Lower bounds from spin-reflection positivity for a C₁₁H₁₁ radical with one square in the Hubbard model

The molecule is C₁₁H₁₁, with the SMILES [CH2]C1=CC=C1C(C=C)=CC=C. Its 11 carbons, numbered in that order, have one π orbital each, and the 11 bonds are 1–2–…–8, 9–10–11, 2–5 and 6–9. The Hamiltonian is H = −t Σ hᵢⱼ + U Σ nᵢ↑nᵢ↓, where hᵢⱼ = Σσ (c†ᵢσ cⱼσ + h.c.) hops along a bond. Here t = 1 and U = 3, so energies are in units of t.

E(M) is the lowest energy of this finite lattice model with 11 π electrons and Sᶻ = M, that is, with total spin at least M. We certify these energies and the spin gap.

Bounds are rounded outwards (lower ones down, upper ones up), unless marked ≈. Differences and percentages come from the printed numbers, and errors marked < are rounded up.

Atoms 1, 3, 5, 7, 9 and 11 form one sublattice, against five in the other, and we start from half the difference, M = 1/2. Exchange particles and holes for the down spins, with a sign on one sublattice. A state becomes a 462×462 matrix W, indexed by the occupations a of six up electrons and b of six down holes. H acts as L(W) = TW + WT + D∘W, where T is the spinless hopping, ∘ multiplies entries, and D(a, b) = 18 − 3a·b. The cross term is minus a Gram matrix.

Replacing a Hermitian W by |W| can't raise that term and changes no other, so some lowest state has W₀ ⪰ 0 (Lieb). If W ≻ 0 and L(W) ⪰ eW, then E(1/2) tr(W₀W) = tr(W₀L(W)) ≥ e tr(W₀W). This matrix form of Barta's bound needs only 462×462 factorizations for 213,444 amplitudes. The Hückel levels are ±2.353, ±1.756, ±1.262, ±0.699, ±0.549 and 0. W = 1 has L(W) = 2T, so the lowest six give e ≈ 2×(−6.619) = −13.238. The best determinant found gives −6.22941 and a converged Lanczos vector −7.25754. Errors below are measured from the latter, as shares of the correlation energy between the two, 1.02813.

The matrix exp(−βT) is a projected spin-density-wave state, and multiplying its entries by exp(−gD), a Gutzwiller factor, keeps it positive. With tr W² = 1 and δ = 10⁻⁷ added to the diagonal, the largest e and the Rayleigh quotient bracket E(1/2) (a dash is below −100):

β | g = 0 | g = 0.05 | g = 0.1 | g = 0.2 | g = 0.3
0.3 | [−9.3, −5.0] | [−9.7, −4.6] | [−10.0, −4.2] | [−10.7, −3.3] | [−11.2, −2.6]
0.5 | [−11.1, −6.1] | [−8.4, −6.0] | [−8.8, −5.6] | [−9.6, −4.8] | [−10.3, −3.9]
0.7 | [−40, −6.44] | [−12.5, −6.54] | [−8.01, −6.43] | [−8.8, −5.8] | [−9.6, −4.8]
1.5 | [–, −5.8] | [−47, −6.50] | [−19, −6.89] | [−8.3, −6.99] | [−8.7, −6.40]
3 | [–, −5.3] | [−67, −6.1] | [−31, −6.65] | [−16.1, −7.05] | [−13.1, −6.69]
10 | [–, −5.1] | [–, −5.9] | [−69, −6.51] | [−43, −6.96] | [−38, −6.66]

The best lower bound here, at β = 0.7 and g = 0.1, errs by 73%, and the best upper bound, at β = 3 and g = 0.2, by 20%. The latter state's own lower bound is worse than that of W = 1. Lanczos vectors grown from W = 1 needn't be positive, so δ is tuned for their lower bounds.

steps | least eigenvalue of W | δ | E(1/2) ≥ | error | E(1/2) ≤ | error
4 | −0.03 | 0.1 | −9.59 | 227% | −6.051 | 117%
8 | −0.008 | 0.1 | −8.68 | 138% | −7.040 | 21%
12 | −0.01 | 0.1 | −10.41 | 307% | −7.221 | 3.6%
16 | −0.004 | 0.03 | −10.47 | 312% | −7.2523 | 0.51%
24 | −10⁻⁴ | 0.003 | −8.55 | 126% | −7.25749 | 0.0049%
32 | −7×10⁻⁶ | 10⁻⁴ | −7.54 | 27% | −7.25754 | <0.0010%

After 98 Lanczos steps, W's eigenvalues begin 0.780, 0.282, 0.257, 0.234 and 0.188. With δ = 10⁻⁹ it proves −7.25756 ≤ E(1/2) ≤ −7.25754, in 3.4 s. Other sectors go the same way.

M | size of W | free electrons | E(M) ≥ | E(M) ≤ | E(M) − E(M − 1)
1/2 | 462 | −13.238 | −7.2576 | −7.2575 | –
3/2 | 330 | −12.140 | −6.6662 | −6.6661 | [0.5913, 0.5915]
5/2 | 165 | −10.742 | −5.9244 | −5.9243 | [0.7417, 0.7419]
7/2 | 55 | −8.218 | −4.5565 | −4.5564 | [1.3678, 1.3680]
9/2 | 11 | −4.706 | −2.6408 | −2.6407 | [1.9156, 1.9158]
11/2 | 1 | 0.000 | 0.0000 | 0.0000 | [2.6407, 2.6408]

So the ground state is a doublet, and the lowest state of higher spin is 0.5913 to 0.5915 above it, against 1.098 for free electrons.